Weighted cluster bounds for the extended Hubbard model of poly(vinylene ketone)

An infinite chain of C3H2O units is modelled by one π orbital on each of the sites A, B, C (carbon); D (carbonyl oxygen). Each cell's bonds, with the far end's cell offset in brackets, are of three types:
  α: A–B, with t = 2.6
  β: C–D, with t = 2.6
  γ: B–C, C–A(1), with t = 2.2
Coordination numbers are 2 for A and B, 3 for C, and 1 for D.

  H = Σ_bonds [−t T_ij + V q_i q_j] + Σ_sites [(U/2) q_i² + ε q_i],

with T_ij = Σ_σ (c†_iσ c_jσ + h.c.) and q_i = n_i − 1. Here V = 1.5 and U = 6; ε = 0 on A, B and C; ε = −2.4 on D. Energies are in eV. There is n = 1 electron per site, and e is the ground-state energy per site. How well do clusters of 2 to 8 sites bound e from below?

Bounds are rounded outwards (lower ones down, upper ones up), and levels are rounded down unless marked “about”. Unless stated otherwise, gaps and percentages come from the printed numbers.

Single bonds. Sharing each site's terms equally among its bonds writes H − μ Σ q_i, with μ = −3, as a sum of two-site operators h.
  α, 1 per cell (1 = A, 2 = B): h = −2.6 T_12 + 1.5 q_1 q_2 + 1.5(q_1² + q_2²) + 1.5(q_1 + q_2). With N = 0 to 4 electrons the lowest levels are 1.5, −2.6, −4.5039, 0.4 and 7.5.
  β, 1 per cell (1 = C, 2 = D): h = −2.6 T_12 + 1.5 q_1 q_2 + q_1² + 3 q_2² + q_1 + 0.6 q_2. The levels are 3.9, 1.2 − 0.2√205 ≥ −1.6636, −4.1075, 2.8 − 0.2√185 ≥ 0.0797 and 7.1.
  γ, 2 per cell (1 = B, 2 = C): h = −2.2 T_12 + 1.5 q_1 q_2 + 1.5 q_1² + q_2² + 1.5 q_1 + q_2. The levels are 1.5, −2.2, −3.9508, 2.5 − 0.1√509 ≥ 0.2438 and 6.5.
A cell has ⟨Σ q_i⟩ = 0, so e ≥ [−4.5039 − 4.1075 + 2 × (−3.9508)]/4 ≥ −4.1283.

Upper bounds come from trial states. Uncorrelated sites, filled at random so as to minimize just the on-site terms, have energy 0. A Hartree–Fock state in a doubled cell (local spins up to 0.13, hardly any net spin) gives e ≤ −1.9509. Matrix-product states of bond dimension 16 and 40 give e ≤ −2.1295 and −2.1314. A gap is the distance from a lower bound to −2.1314, relative to the energy 2.1314 gained over the uncorrelated sites.

Anderson's clusters. Averaging a ground state over the lattice's symmetries keeps its energy and gives equivalent terms equal means. The equivalent sites are A ~ B. So if a cluster operator h has the same total coefficient, for each type of term, as one cell of H − μ Σ q_i, then 4e = ⟨h⟩, which is at least the lowest level λ of h over all sectors of particle number and Sᶻ. Each bound has its own best μ, and a cluster's means refer to a mixture of the lowest states of h with the right density. Several clusters (I, II, …) may share h, and then their λ add. In equal sharing, each of them counts once for every symmetric copy that it has per cell. The table gives the lower bound on e when each total is shared equally, and when the shares are optimized. Sites are named by position, so B1 is site B of cell 1.
row | sites | bonds | largest sector | equal weights | optimized | gap | seconds
(a) | B0 C0 D0; A0 B0 C0 | 1β 1γ; 1α 1γ | 9 | −2.6994 | −2.5598 | 20% | 0.1
(b) | A0 B0 C0 D0 | 1α 1β 1γ | 36 | −2.5837 | −2.5080 | 18% | <0.1
(c) | A0 B0 C0 D0 A1 | 1α 1β 2γ | 100 | −2.4053 | −2.2501 | 5.6% | 0.2
(d) | C0 D0 A1 B1 C1 D1 | 1α 2β 2γ | 400 | −2.3174 | −2.3174 | 8.7% | 0.1
(e) | A0 B0 C0 D0 A1 B1 | 2α 1β 2γ | 400 | −2.2488 | −2.2207 | 4.2% | 0.2
(f) | B0 C0 D0 A1 B1 C1 D1 | 1α 2β 3γ | 1225 | −2.3782 | −2.1555 | 1.1% | 2
(g) | A0 B0 C0 D0 A1 B1 C1 | 2α 1β 3γ | 1225 | −2.3673 | −2.1506 | 0.90% | 2
(h) | B0 C0 D0 A1 B1 C1 D1 A2 | 1α 2β 4γ | 4900 | −2.4162 | −2.1448 | 0.63% | 7
With equal weights (f), (g) and (h) each lose to some smaller cluster. Optimized, (e) with 6 sites beats every equal-weight row.

Number the sites as listed, from 1. Row (a) has bonds β 23, γ 12 in I and α 12, γ 23 in II. Its optimized weights, at μ = −0.82, round to
  h on I = −2.6 T_23 − 2.23 T_12 − 0.57 q_1² + 2.73 q_2² + 3 q_3² + 1.5 q_2 q_3 − 0.04 q_1 q_2 − 1.58 q_3 + 0.31 q_1 + 0.55 q_2.
  h on II = −2.6 T_12 − 2.17 T_23 + 0.43 q_1² + 6.14 q_2² + 0.27 q_3² + 1.5 q_1 q_2 + 3.04 q_2 q_3 + 0.07 q_1 + 1.26 q_2 + 0.27 q_3.
With 0, 1, 2, … electrons the lowest levels are about 7.34, −0.57, −5.328, −5.329, −5.328, −1.15, 5.90 on I; 9.78, −1.01, −4.906, −4.912, −4.912, −0.07, 12.98 on II. The proved minima give e ≥ [−5.3288 − 4.9118]/4 ≥ −2.5602. A separate certificate, not shown, has less rounded coefficients, and its own minima over all particle numbers give −2.5598.

Row (b) has bonds α 12, β 34, γ 23. Its optimized weights, at μ = 0, round to
  h = −2.6 T_12 − 2.6 T_34 − 4.4 T_23 − 0.2 q_1² + 6.2 q_2² + 3 q_3² + 3 q_4² + 1.5 q_1 q_2 + 1.5 q_3 q_4 + 3 q_2 q_3 − 2.4 q_4 − 0.82 q_1 + 0.82 q_2.
The levels are about 20.40, 6.43, −3.21, −7.89, −10.032, −9.84, −8.28, 0.76, 15.60. The proved minimum gives e ≥ −10.0318/4 ≥ −2.5080.

Row (c) has bonds α 12, β 34, γ 23 35. Its optimized weights, at μ = −1.22, round to
  h = −2.6 T_12 − 2.6 T_34 − 2.97 T_23 − 1.43 T_35 + 0.94 q_1² + 5.18 q_2² − 0.12 q_5² + 3 q_3² + 3 q_4² + 1.5 q_1 q_2 + 1.5 q_3 q_4 + 2.25 q_2 q_3 + 0.75 q_3 q_5 − 1.18 q_4 + 0.73 q_1 + 1.53 q_2 + 0.18 q_5 + 1.22 q_3.
The levels are about 15.52, 4.60, −3.38, −7.16, −8.999, −9.001, −8.995, −6.19, −2.36, 7.07, 20.48. The proved minimum gives e ≥ −9.0012/4 = −2.2503. A separate certificate with less rounded coefficients gives −2.2501.

Row (e) has bonds α 12 56, β 34, γ 23 35. In its certificate, at μ = −2.28, h is the sum over rows of the coefficient times the average of the operators.
operators | equal share | mean at equal shares (uncertified) | optimized coefficient, rounded
q_i² on A and B, total 6:
  q_1², q_6² | 1/2 | 0.30 | 0.18
  q_2², q_5² | 1/2 | 0.37 | 5.82
q_i on A and B, total 4.56:
  q_1, q_6 | 1/2 | −0.05 | 1.85
  q_2, q_5 | 1/2 | 0.05 | 2.71
The terms that leave no choice add −2.6(T_12 + T_56)/2 − 2.6 T_34 − 4.4(T_23 + T_35)/2 + 3 q_3² + 3 q_4² + 1.5(q_1 q_2 + q_5 q_6)/2 + 1.5 q_3 q_4 + 3(q_2 q_3 + q_3 q_5)/2 − 0.12 q_4 + 2.28 q_3.
The levels are about 11.28, 2.45, −3.94, −6.65, −8.52, −8.881, −8.883, −7.09, −4.75, −1.55, 3.24, 12.38, 24.72. The proved minimum gives e ≥ −8.8827/4 ≥ −2.2207. Equal weights let ⟨q_2⟩ exceed ⟨q_1⟩ by 0.10, and the optimum brings both to about −0.01.

Reweighting (e) gains 0.0281, or 24% of its gap at equal weights. By the unrounded bounds of separate runs, reweighting only q_i² gives 71% of that gain and only q_i gives 15%.

The gap 0.0893 of (e) splits among the terms of H by the difference of their uncertified means:
term | coefficient per site | mean in the bound | in the best trial state | part of the gap
T_ij on α bonds | −0.65 | 1.7000 | 1.6446 | 0.0360
T_ij on β bonds | −0.65 | 1.4868 | 1.6062 | −0.0776
T_ij on γ bonds | −1.1 | 0.7967 | 0.6618 | 0.1484
q_i² on A and B | 1.5 | 0.3552 | 0.3450 | −0.0153
q_i² on C | 0.75 | 0.4116 | 0.3972 | −0.0108
q_i² on D | 0.75 | 0.3436 | 0.3593 | 0.0118
q_i q_j on α bonds | 0.375 | −0.2763 | −0.2524 | 0.0090
q_i q_j on β bonds | 0.375 | −0.2497 | −0.2830 | −0.0125
q_i q_j on γ bonds | 0.75 | −0.0895 | −0.0659 | 0.0177
q_i on D | −0.6 | 0.1796 | 0.2086 | −0.0174

Result: −2.1448 ≤ e ≤ −2.1314 eV, a gap of 0.63%. The lower bound comes from row (h), by a separate certificate that is not shown. The best mean-field energy found, −1.9509, is too high by 0.1805 to 0.1939.